NO¹³⁺ at a bond length of 0.25: a two-sided bound from Temple's inequality, with a James–Coolidge function

Electrons 1 and 2 move around two fixed nuclei on the z axis: A, of charge 8, at z = −0.125, and B, of charge 7, at z = 0.125. Electron 1's distances from them are a₁ and b₁, electron 2's are a₂ and b₂, u is the distance between the electrons, and ∇ acts on the coordinates of both. E is the ground-state energy. In atomic units, without the constant Coulomb energy between A and B,
  H = −∇²/2 + V, with V = −8/a₁ − 8/a₂ − 7/b₁ − 7/b₂ + 1/u.
The task is to bound E from both sides, without a basis set. Proved bounds are rounded outwards at each step, starting from unrounded values, and the window comes from the printed bounds.

Use the prolate spheroidal coordinates λ₁ = (a₁ + b₁)/0.25 and μ₁ = (a₁ − b₁)/0.25, let p₁ = λ₁² − μ₁², and likewise for electron 2, so that V = 1/u − 120λ₁/p₁ − 120λ₂/p₂ + 8μ₁/p₁ + 8μ₂/p₂. The ground state is unique and positive, so it is a function of λ₁, μ₁, λ₂, μ₂ and u that is symmetric in 1 and 2. With Δ = ∇²,
  |∇λ₁|² = 64(λ₁² − 1)/p₁, |∇μ₁|² = 64(1 − μ₁²)/p₁, |∇u|² = 2, Δλ₁ = 128λ₁/p₁, Δμ₁ = −128μ₁/p₁, Δu = 4/u,
  ∇λ₁·∇u = (λ₁(p₁ − λ₂² − μ₂² + 64u²) + 2λ₂μ₁μ₂)/(2up₁),
  ∇μ₁·∇u = −(μ₁(−p₁ − λ₂² − μ₂² + 64u²) + 2λ₁λ₂μ₂)/(2up₁),
and likewise with 1 and 2 exchanged. The other products of gradients are 0.

Let E₁ be the next level among states of this form. On these states (H − E)(H − E₁) ≥ 0, as no level lies between. For a trial state with mean ⟨H⟩ < E₁ and variance σ² = ⟨H²⟩ − ⟨H⟩², that gives
  ⟨H⟩ − σ²/(E₁ − ⟨H⟩) ≤ E ≤ ⟨H⟩ (Temple's inequality).
E₁ may be replaced by a proved lower bound that is still above ⟨H⟩, but not by a variational estimate, which is too high. So first bound E₁ from below.

Leaving out the repulsion can only lower each level, and leaves sums of two orbital energies. The two orbitals have opposite angular momenta about the axis, and a larger angular momentum costs more. The lowest such state of this form is 1σ², and every other is at least as high as 1σ2σ or 1π².

To bound the orbital energies from below, let T = (k² − ∇²)/2 for one electron, and let −U be its attraction to the nuclei. By the Birman–Schwinger principle, it has as many levels below −k²/2 as kT⁻¹U has eigenvalues above k. For one nucleus of charge Z, that operator's eigenvalues are Z/n, and its eigenfunctions are the Sturmians of shell n, which are hydrogen-like orbitals that all have the exponent k. Keep the shells n ≤ N on each nucleus, and raise its other eigenvalues to Z/(N + 1). The result is the constant 15/(N + 1) plus an operator of finite rank, whose eigenvalues come from the Sturmians' overlaps, such as (1 + kR) exp(−kR) for two 1s Sturmians a distance R apart. Solving for k, separately for each parity in x and y, gives these lower bounds:
  orbital | N = 1 | N = 2 | N = 3
  1σ | −72.49 | −66.25 | −65.10
  2σ | −51.82 | −40.93 | −38.53
  1π | −28.14 | −24.97 | −24.60
Those for N = 3 were verified in interval arithmetic. They give −103.63 for 1σ2σ and −49.20 for 1π², which proves E₁ ≥ −103.63.

Now take ψ = P exp(−S), with P a polynomial and S = α(λ₁ + λ₂) + β(μ₁ + μ₂). Then
  Hψ = (WP + ∇S·∇P − ΔP/2) exp(−S), with W = V + ΔS/2 − |∇S|²/2.
If every term of P has a factor 1 + u/2 or u², the pole 1/u cancels. The variance is the mean square of Hψ/ψ − ⟨H⟩, the deviation of the local energy. The tables of regions show where that is large, but do not steer the search. Each round screens the unused terms in a fixed list of 46, with rough integrals and exponents. It shortlists the three that look best and, at random, up to three that look poorer, optimizes these more accurately, and keeps whichever gives the least σ². From round 4 on, it also keeps the runner-up, not counting near-ties, if that cuts σ² by a further 12% or so. For each state that is kept, P is optimized again after S is rounded. These rounds are only computed, and the last state is then treated rigorously.

Start with S = 1.2(λ₁ + λ₂) + 0.8(μ₁ + μ₂) and P = 1 + u/2.
Then ⟨H⟩ ≈ −117.2 and σ² ≈ 360. Temple's correction is about 360/14 ≈ 26.

Round 1. Of five regions, which may overlap, these have the largest shares of the variance:
  region | probability | share of σ² | mean deviation there
  an electron within 0.05 of a nucleus | 11% | 61% | −4
  μ₁μ₂ > 0.4 | 23% | 10% | 6
  μ₁μ₂ < −0.4 | 5% | 42% | −29
With the parameters that minimize σ² for each shortlisted term:
  term | its coefficient | ⟨H⟩ | σ²
  (1 + u/2)(λ₁μ₁² + λ₂μ₂²) | 0.39 | −122.70 | 96.1
  (1 + u/2)(λ₁³ + λ₂³) | no gain (meaning under about 1%)
  (1 + u/2)(λ₁μ₂² + λ₂μ₁²) | 0.20 | −122.95 | 83.5
  (1 + u/2)(μ₁² + μ₂²) | 0.43 | −123.18 | 16.7
Keep (1 + u/2)(μ₁² + μ₂²). Rounded, S = 1.29(λ₁ + λ₂) + 0.15(μ₁ + μ₂) and P = (1 + u/2)(1 + 0.43(μ₁² + μ₂²)).
Then ⟨H⟩ ≈ −123.17 and σ² ≈ 17. Temple's correction is about 17/20 ≈ 0.85.

Round 2. Of five regions, which may overlap, these have the largest shares of the variance:
  region | probability | share of σ² | mean deviation there
  an electron within 0.05 of a nucleus | 11% | 46% | within ±0.5
  μ₁μ₂ > 0.4 | 12% | 26% | −2
  μ₁μ₂ < −0.4 | 13% | 23% | −1
With the parameters that minimize σ² for each shortlisted term:
  term | its coefficient | ⟨H⟩ | σ²
  u⁴(μ₁ + μ₂) | no gain
  u²(λ₁ + λ₂) | −0.099 | −123.21 | 14.8
  u² | −0.58 | −123.21 | 14.2
  (1 + u/2)(λ₁ + λ₂) | no gain
  u²(λ₁² + λ₂²) | −0.025 | −123.20 | 15.4
Keep u². Rounded, S = 1.28(λ₁ + λ₂) + 0.15(μ₁ + μ₂) and P = (1 + u/2)(1 + 0.43(μ₁² + μ₂²)) − 0.6u².
Then ⟨H⟩ ≈ −123.21 and σ² ≈ 14. Temple's correction is about 14/20 ≈ 0.70.

Round 3. Of five regions, which may overlap, these have the largest shares of the variance:
  region | probability | share of σ² | mean deviation there
  an electron within 0.05 of a nucleus | 11% | 55% | within ±0.5
  μ₁μ₂ > 0.4 | 12% | 28% | −1
  μ₁μ₂ < −0.4 | 12% | 24% | −2
With the parameters that minimize σ² for each shortlisted term:
  term | its coefficient | ⟨H⟩ | σ²
  μ₁μ₂u² | −0.68 | −123.21 | 12.6
  u⁴(μ₁ + μ₂) | no gain
  λ₁λ₂(1 + u/2) | 0.011 | −123.21 | 14.0
  (1 + u/2)(λ₁μ₁² + λ₂μ₂²) | −0.041 | −123.20 | 13.4
  (1 + u/2)(μ₁³ + μ₂³) | 0.023 | −123.21 | 13.4
Keep μ₁μ₂u². Rounded, S = 1.28(λ₁ + λ₂) + 0.15(μ₁ + μ₂) and P = (1 + u/2)(1 + 0.42(μ₁² + μ₂²)) − 0.6u² − 0.7μ₁μ₂u².
Then ⟨H⟩ ≈ −123.21 and σ² ≈ 13. Temple's correction is about 13/20 ≈ 0.65.

Round 4. Of five regions, which may overlap, these have the largest shares of the variance:
  region | probability | share of σ² | mean deviation there
  an electron within 0.05 of a nucleus | 11% | 55% | within ±0.5
  μ₁μ₂ > 0.4 | 12% | 30% | −1
  μ₁μ₂ < −0.4 | 13% | 25% | 0.2
With the parameters that minimize σ² for each shortlisted term:
  term | its coefficient | ⟨H⟩ | σ²
  (1 + u/2)(λ₁² + λ₂²) | no gain
  (1 + u/2)(μ₁ + μ₂) | −0.021 | −123.21 | 12.5
  u²(λ₁μ₁μ₂ + λ₂μ₁μ₂) | 0.30 | −123.21 | 11.6
Two more, within 2% of the best, are left out of the table.
Keep u²(λ₁μ₁μ₂ + λ₂μ₁μ₂). Rounded, S = 1.28(λ₁ + λ₂) + 0.15(μ₁ + μ₂) and P = (1 + u/2)(1 + 0.42(μ₁² + μ₂²)) − 0.6u² − 2μ₁μ₂u² + 0.3u²(λ₁μ₁μ₂ + λ₂μ₁μ₂).
Then ⟨H⟩ ≈ −123.21 and σ² ≈ 12. Temple's correction is about 12/20 ≈ 0.60.

Round 5. Of five regions, which may overlap, these have the largest shares of the variance:
  region | probability | share of σ² | mean deviation there
  u < 0.1 | 6% | 21% | −1
  an electron within 0.05 of a nucleus | 11% | 54% | 1
  μ₁μ₂ > 0.4 | 12% | 32% | −1
With the parameters that minimize σ² for each shortlisted term:
  term | its coefficient | ⟨H⟩ | σ²
  (1 + u/2)(λ₁μ₂² + λ₂μ₁²) | no gain
  u²(μ₁³ + μ₂³) | 0.17 | −123.22 | 11.0
  u³(λ₁μ₁ + λ₂μ₂) | no gain
  (1 + u/2)(μ₁³ + μ₂³) | 0.024 | −123.22 | 10.8
One more, within 2% of the best, is left out of the table.
Keep (1 + u/2)(μ₁³ + μ₂³). Rounded, S = 1.28(λ₁ + λ₂) + 0.17(μ₁ + μ₂) and P = (1 + u/2)(1 + 0.42(μ₁² + μ₂²) + 0.02(μ₁³ + μ₂³)) − 0.6u² − 2μ₁μ₂u² + 0.3u²(λ₁μ₁μ₂ + λ₂μ₁μ₂).
Then ⟨H⟩ ≈ −123.22 and σ² ≈ 11. Temple's correction is about 11/20 ≈ 0.55.

Round 6. With the parameters that minimize σ² for each shortlisted term:
  term | its coefficient | ⟨H⟩ | σ²
  (1 + u/2)(λ₁²μ₁ + λ₂²μ₂) | no gain
  λ₁λ₂(1 + u/2) | 0.015 | −123.22 | 10.3
  λ₁λ₂u² | no gain
  (1 + u/2)(λ₁μ₁² + λ₂μ₂²) | −0.034 | −123.22 | 10.1
  (1 + u/2)(λ₁ + λ₂) | 0.099 | −123.22 | 9.69
Keep (1 + u/2)(λ₁ + λ₂). Rounded, S = 1.33(λ₁ + λ₂) + 0.17(μ₁ + μ₂) and P = (1 + u/2)(1 + 0.53(μ₁² + μ₂²) + 0.03(μ₁³ + μ₂³) + 0.1(λ₁ + λ₂)) − u² − 2μ₁μ₂u² + 0.3u²(λ₁μ₁μ₂ + λ₂μ₁μ₂).
Then ⟨H⟩ ≈ −123.22 and σ² ≈ 10. Temple's correction is about 10/20 ≈ 0.50.

Round 7. Of five regions, which may overlap, these have the largest shares of the variance:
  region | probability | share of σ² | mean deviation there
  u < 0.1 | 6% | 23% | −1
  an electron within 0.05 of a nucleus | 11% | 55% | within ±0.5
  μ₁μ₂ > 0.4 | 12% | 43% | −1
With the parameters that minimize σ² for each shortlisted term:
  term | its coefficient | ⟨H⟩ | σ²
  (1 + u/2)(λ₁μ₂² + λ₂μ₁²) | 0.060 | −123.23 | 8.90
  (1 + u/2)(λ₁³ + λ₂³) | −0.0024 | −123.23 | 9.25
  (1 + u/2)(λ₁μ₁ + λ₂μ₂) | no gain
One more, within 2% of the best, is left out of the table.
Keep (1 + u/2)(λ₁μ₂² + λ₂μ₁²). Rounded, S = 1.39(λ₁ + λ₂) + 0.17(μ₁ + μ₂) and P = (1 + u/2)(1 + 0.6(μ₁² + μ₂²) + 0.03(μ₁³ + μ₂³) + 0.25(λ₁ + λ₂) + 0.06(λ₁μ₂² + λ₂μ₁²)) − 1.4u² − 3μ₁μ₂u² + 0.4u²(λ₁μ₁μ₂ + λ₂μ₁μ₂).
Then ⟨H⟩ ≈ −123.23 and σ² ≈ 9.0. Temple's correction is about 9.0/20 ≈ 0.45.

Round 8. With the parameters that minimize σ² for each shortlisted term:
  term | its coefficient | ⟨H⟩ | σ²
  u³ | 0.83 | −123.23 | 8.81
  (1 + u/2)(λ₁² + λ₂²) | −0.019 | −123.23 | 8.54
  μ₁μ₂u³ | no gain
  u²(λ₁² + λ₂²) | no gain
Two more, within 2% of the best, are left out of the table.
Keep (1 + u/2)(λ₁² + λ₂²). Rounded, S = 1.38(λ₁ + λ₂) + 0.17(μ₁ + μ₂) and P = (1 + u/2)(1 + 0.6(μ₁² + μ₂²) + 0.03(μ₁³ + μ₂³) + 0.28(λ₁ + λ₂) + 0.05(λ₁μ₂² + λ₂μ₁²) − 0.02(λ₁² + λ₂²)) − 1.3u² − 3.2μ₁μ₂u² + 0.4u²(λ₁μ₁μ₂ + λ₂μ₁μ₂).
Then ⟨H⟩ ≈ −123.23 and σ² ≈ 8.8. Temple's correction is about 8.8/20 ≈ 0.44.

Round 9. Of five regions, which may overlap, these have the largest shares of the variance:
  region | probability | share of σ² | mean deviation there
  u < 0.1 | 6% | 26% | −1
  an electron within 0.05 of a nucleus | 11% | 60% | within ±0.5
  μ₁μ₂ > 0.4 | 12% | 45% | −2
With the parameters that minimize σ² for each shortlisted term:
  term | its coefficient | ⟨H⟩ | σ²
  (1 + u/2)(λ₁μ₁² + λ₂μ₂²) | no gain
  u²(λ₁ + λ₂) | 0.29 | −123.23 | 8.12
  λ₁λ₂(1 + u/2) | 0.028 | −123.23 | 8.35
  μ₁μ₂(1 + u/2) | 0.033 | −123.23 | 8.44
Two more, within 2% of the best, are left out of the table.
Keep u²(λ₁ + λ₂). Rounded, S = 1.39(λ₁ + λ₂) + 0.17(μ₁ + μ₂) and P = (1 + u/2)(1 + 0.65(μ₁² + μ₂²) + 0.04(μ₁³ + μ₂³) + 0.34(λ₁ + λ₂) + 0.06(λ₁μ₂² + λ₂μ₁²) − 0.03(λ₁² + λ₂²)) − 2.4u² − 4μ₁μ₂u² + 0.6u²(λ₁μ₁μ₂ + λ₂μ₁μ₂) + 0.3u²(λ₁ + λ₂).
Then ⟨H⟩ ≈ −123.23 and σ² ≈ 8.2. Temple's correction is about 8.2/20 ≈ 0.41.
In one more round, the best shortlisted term cuts σ² by less than 4%, so stop here.

For the last state kept, Neumann's expansion of 1/u reduces the integrals to one dimension, where they were enclosed in interval arithmetic. One term of (Hψ)² has a factor 1/u², which that expansion can't treat. It is the square of a vector's component along the line between the electrons, and where they are close it was bounded by the whole vector's square, which adds a little to the variance. The result is ⟨H⟩ ≈ −123.2286 and σ² ≤ 8.22. Temple's correction is at most 8.22/19.5 ≤ 0.422, which proves −123.651 ≤ E ≤ −123.228, a window of 0.42.